Three-index conditions on a few orbitals: quintet CoN, (12e, 8o)

The bond length is set to 1.58 Å. H is the Coulomb Hamiltonian of 12 electrons in the 8 natural orbitals of a ⁵A₂ CASSCF/cc-pVDZ solution, with 11 inner orbitals (7 a₁, 2 b₁, 2 b₂) kept full. This finite model is defined by its integrals in double precision, and its lower bounds say nothing about the continuum.

Orbitals (C2v labels; main atomic weights):
1 (a₂): Co 3dδ
2 (a₁): σ; Co 3d 53%, N 2p 41%
3 (b₁), 4 (b₂): π; Co 3d 67%, N 2p 32%
5 (b₁), 6 (b₂): π*; N 2p 62%, Co 3d 32%
7 (a₁): σ*; N 2p 46%, Co 3d 36%
8 (a₁): Co 3dδ

The determinant Φ with occupations |22221111⟩ and unpaired spins up lies at −1435.5995 hartree. E is H's lowest quintet eigenvalue, in millihartree (mEh) from there, and −E will be called the correlation energy. On which orbitals must T1 and T2′ be imposed to mend the DQG lower bound?

Energy bounds are rounded outwards (lower ones down, upper ones up). The gaps and percentages that follow come from the printed numbers, and are rounded up where marked ≤.

⟨H⟩ is linear in the one- and two-electron density matrices (the moments), so its minimum under conditions that every state obeys is a lower bound, here certified in interval arithmetic. The minimizing moments are called the optimum. With annihilators a, occupations n = a†a and their total N, ⟨B†B⟩ ≥ 0 for any linear combination B of monomials aa (D), a†a† (Q) or a†a (G). For aaa (T1) or a†aa (T2), the three-electron terms cancel in ⟨B†B + BB†⟩ ≥ 0. T2′ is ⟨B†B + CC†⟩ ≥ 0, where C is of type a†aa and B adds single annihilators to it. With S_z = S = 2, the sum rules are ⟨X(N↑ − 8)⟩ = ⟨X(N↓ − 4)⟩ = ⟨XS₊⟩ = 0 for X = 1 or a†a.

Full CI (19 ⁵A₂ functions) gives a state Ψ with the leading weights |22221111⟩ 0.854, |22112211⟩ 0.046, |21122121⟩ 0.040, |21211221⟩ 0.040, |21112221⟩ 0.0048, |12212112⟩ 0.0037 and occupations 1.992, 1.910, 1.902, 1.902, 1.098, 1.098, 1.086, 1.012. Another quintet lies only about 4.2 mEh higher, so an optimum may resemble a mixture of states more than Ψ. Ψ proves E ≤ −107.9382 and is numerically exact, so a lower bound's gap to that is its own slack. DQG gives E ≥ −128.8 in 0.7 s, a gap of 20.8618 mEh, or 19% of the correlation energy.

Restricted to k orbitals, T1 and T2′ are matrices with one row for each operator, or C(2k,3) + 2k C(2k,2) + 2k rows. The DQG optimum, with (uncertified) occupations 1.807, 1.861, 1.854, 1.854, 1.146, 1.146, 1.141, 1.191, violates them by over 10⁻⁵ on 0 of the 28 pairs, 22 of the 56 triples and 61 of the 70 quadruples of orbitals. An eigenvalue is the least value of a condition's mean square over B with coefficients of norm 1. Each line below adds the conditions on one of the most violated sets to DQG, or on all sets of a size at once, as separate matrices.
orbitals | rows | lowest eigenvalue | E ≥ | DQG gap closed
{1,3,8} | 116 | −0.018 | −128.6 | 1.0%
{1,4,8} | 116 | −0.018 | −128.6 | 1.0%
{1,5,8} | 116 | −0.014 | −128.7 | 0.5%
{1,5,7,8} | 288 | −0.027 | −128.6 | 1.0%
{1,6,7,8} | 288 | −0.027 | −128.6 | 1.0%
{1,3,6,8} | 288 | −0.027 | −128.2 | 2.9%
{1,4,5,8} | 288 | −0.027 | −128.2 | 2.9%
all pairs | 896 | – | −128.8 | 0%
all triples | 6496 | – | −128.3 | 2.4%

Now grow the best of those quadruples, 1 [Co 3dδ], 4 [π], 5 [π*] and 8 [Co 3dδ], by adding each time the orbital that exposes the lowest eigenvalue. The DQG optimum violates T1 on the set. For B = a₈↓a₄↓a₁↓ (braces are anticommutators), {B†, B} = n₁↓n₄↓n₈↓ + (1−n₁↓)(1−n₄↓)(1−n₈↓) = 1 − n₁↓ − n₄↓ − n₈↓ + n₁↓n₄↓ + n₁↓n₈↓ + n₄↓n₈↓ has the mean 0.003 in Ψ, but −0.018 in that optimum.
The DQG optimum violates T2′ on the set. For B = a†₅↓a₈↓a₁↓, {B†, B} = n₁↓(1−n₅↓)n₈↓ + (1−n₁↓)n₅↓(1−n₈↓) = n₅↓ − n₁↓n₅↓ + n₁↓n₈↓ − n₅↓n₈↓ has the mean 0.003 in Ψ, but −0.014 in that optimum. With 288 rows on {1,4,5,8} (0.7 s), E ≥ −128.2: 2.9% of the DQG gap is closed.

Adding orbital 2, 3, 6 or 7 would expose an eigenvalue of −0.0093, −0.034, −0.027 or −0.048, so 7 [σ*] is next. The previous optimum violates T1 on the enlarged set. Take B₁ = a₇↓a₅↓a₄↓ and B₂ = a₈↓a₅↓a₄↓.
rounded mean of | Ψ | optimum
{B₁†, B₁} = n₄↓n₅↓n₇↓ + (1−n₄↓)(1−n₅↓)(1−n₇↓) = 1 − n₄↓ − n₅↓ − n₇↓ + n₄↓n₅↓ + n₄↓n₇↓ + n₅↓n₇↓ | 0.043 | 0.047
{B₂†, B₂} = n₄↓n₅↓n₈↓ + (1−n₄↓)(1−n₅↓)(1−n₈↓) | 0.043 | 0.028
{B₁†, B₂} = [n₄↓n₅↓ − (1−n₄↓)(1−n₅↓)]a†₇↓a₈↓ = −(1 − n₄↓ − n₅↓)a†₇↓a₈↓ | −0.019 | −0.054
In the last column the cross term's size exceeds the Cauchy–Schwarz limit √(0.047×0.028) = 0.036. For B = B₁ + B₂, ⟨B†B + BB†⟩ = 0.047 + 0.028 − 2×0.054 = −0.033, against 0.048 in Ψ.
The previous optimum violates T2′ on the enlarged set. Take B₁ = a†₅↓a₇↓a₁↓ and B₂ = a†₅↓a₈↓a₁↓.
rounded mean of | Ψ | optimum
{B₁†, B₁} = n₁↓(1−n₅↓)n₇↓ + (1−n₁↓)n₅↓(1−n₇↓) = n₅↓ − n₁↓n₅↓ + n₁↓n₇↓ − n₅↓n₇↓ | 0.044 | 0.049
{B₂†, B₂} = n₁↓(1−n₅↓)n₈↓ + (1−n₁↓)n₅↓(1−n₈↓) | 0.003 | 0.004
{B₁†, B₂} = [n₁↓(1−n₅↓) − (1−n₁↓)n₅↓]a†₇↓a₈↓ = (n₁↓ − n₅↓)a†₇↓a₈↓ | 0.011 | 0.031
In the last column the cross term's size exceeds the Cauchy–Schwarz limit √(0.049×0.004) = 0.014. For B = B₁ − 2B₂, ⟨B†B + BB†⟩ = 0.049 + 4×0.004 − 4×0.031 = −0.059, against 0.012 in Ψ. With 580 rows on {1,4,5,7,8} (0.8 s), E ≥ −127.16: 7.9% of the DQG gap is closed.

Adding orbital 2, 3 or 6 would expose an eigenvalue of −0.027, −0.067 or −0.034, so 3 [π] is next. The previous optimum violates T1 on the enlarged set. Take B₁ = a₄↓a₃↓a₁↓ and B₂ = a₈↓a₅↓a₃↓.
rounded mean of | Ψ | optimum
{B₁†, B₁} = n₁↓n₃↓n₄↓ + (1−n₁↓)(1−n₃↓)(1−n₄↓) = 1 − n₁↓ − n₃↓ − n₄↓ + n₁↓n₃↓ + n₁↓n₄↓ + n₃↓n₄↓ | 0.855 | 0.691
{B₂†, B₂} = n₃↓n₅↓n₈↓ + (1−n₃↓)(1−n₅↓)(1−n₈↓) | 0.004 | −0.004
{B₁†, B₂} = −[n₃↓ + (1−n₃↓)]a†₁↓a†₄↓a₈↓a₅↓ = −a†₁↓a†₄↓a₈↓a₅↓ | 0.056 | 0.111
The last column's −0.004 for B₂ is already impossible, and the cross term makes it worse. For B = B₁ − 4B₂, ⟨B†B + BB†⟩ = 0.691 − 16×0.004 − 8×0.111 = −0.261, against 0.471 in Ψ.
The previous optimum violates T2′ on the enlarged set. Take B₁ = a†₈↓a₃↓a₁↓ and B₂ = a†₄↓a₅↓a₃↓.
rounded mean of | Ψ | optimum
{B₁†, B₁} = n₁↓n₃↓(1−n₈↓) + (1−n₁↓)(1−n₃↓)n₈↓ = n₈↓ + n₁↓n₃↓ − n₁↓n₈↓ − n₃↓n₈↓ | 0.900 | 0.722
{B₂†, B₂} = n₃↓(1−n₄↓)n₅↓ + (1−n₃↓)n₄↓(1−n₅↓) | 0.008 | 0.003
{B₁†, B₂} = [n₃↓ + (1−n₃↓)]a†₁↓a†₄↓a₈↓a₅↓ = a†₁↓a†₄↓a₈↓a₅↓ | −0.056 | −0.111
In the last column the cross term's size exceeds the Cauchy–Schwarz limit √(0.722×0.003) = 0.047. For B = B₁ + 5B₂, ⟨B†B + BB†⟩ = 0.722 + 25×0.003 − 10×0.111 = −0.313, against 0.540 in Ψ. With 1,024 rows on {1,3,4,5,7,8} (1 s), E ≥ −125.59: 15% of the DQG gap is closed.

Adding orbital 2 or 6 would expose an eigenvalue of −0.050 or −0.061, so 6 [π*] is next. With 1,652 rows on {1,3,4,5,6,7,8} (1.6 s), E ≥ −122.59: 30% of the DQG gap is closed.

Orbital 2 [σ] comes last. With 2,496 rows on {1,2,3,4,5,6,7,8} (3.4 s), E ≥ −107.9383: 99.9995% of the DQG gap is closed, and 0.0001 mEh (≤ 0.000093% of the correlation energy) is left.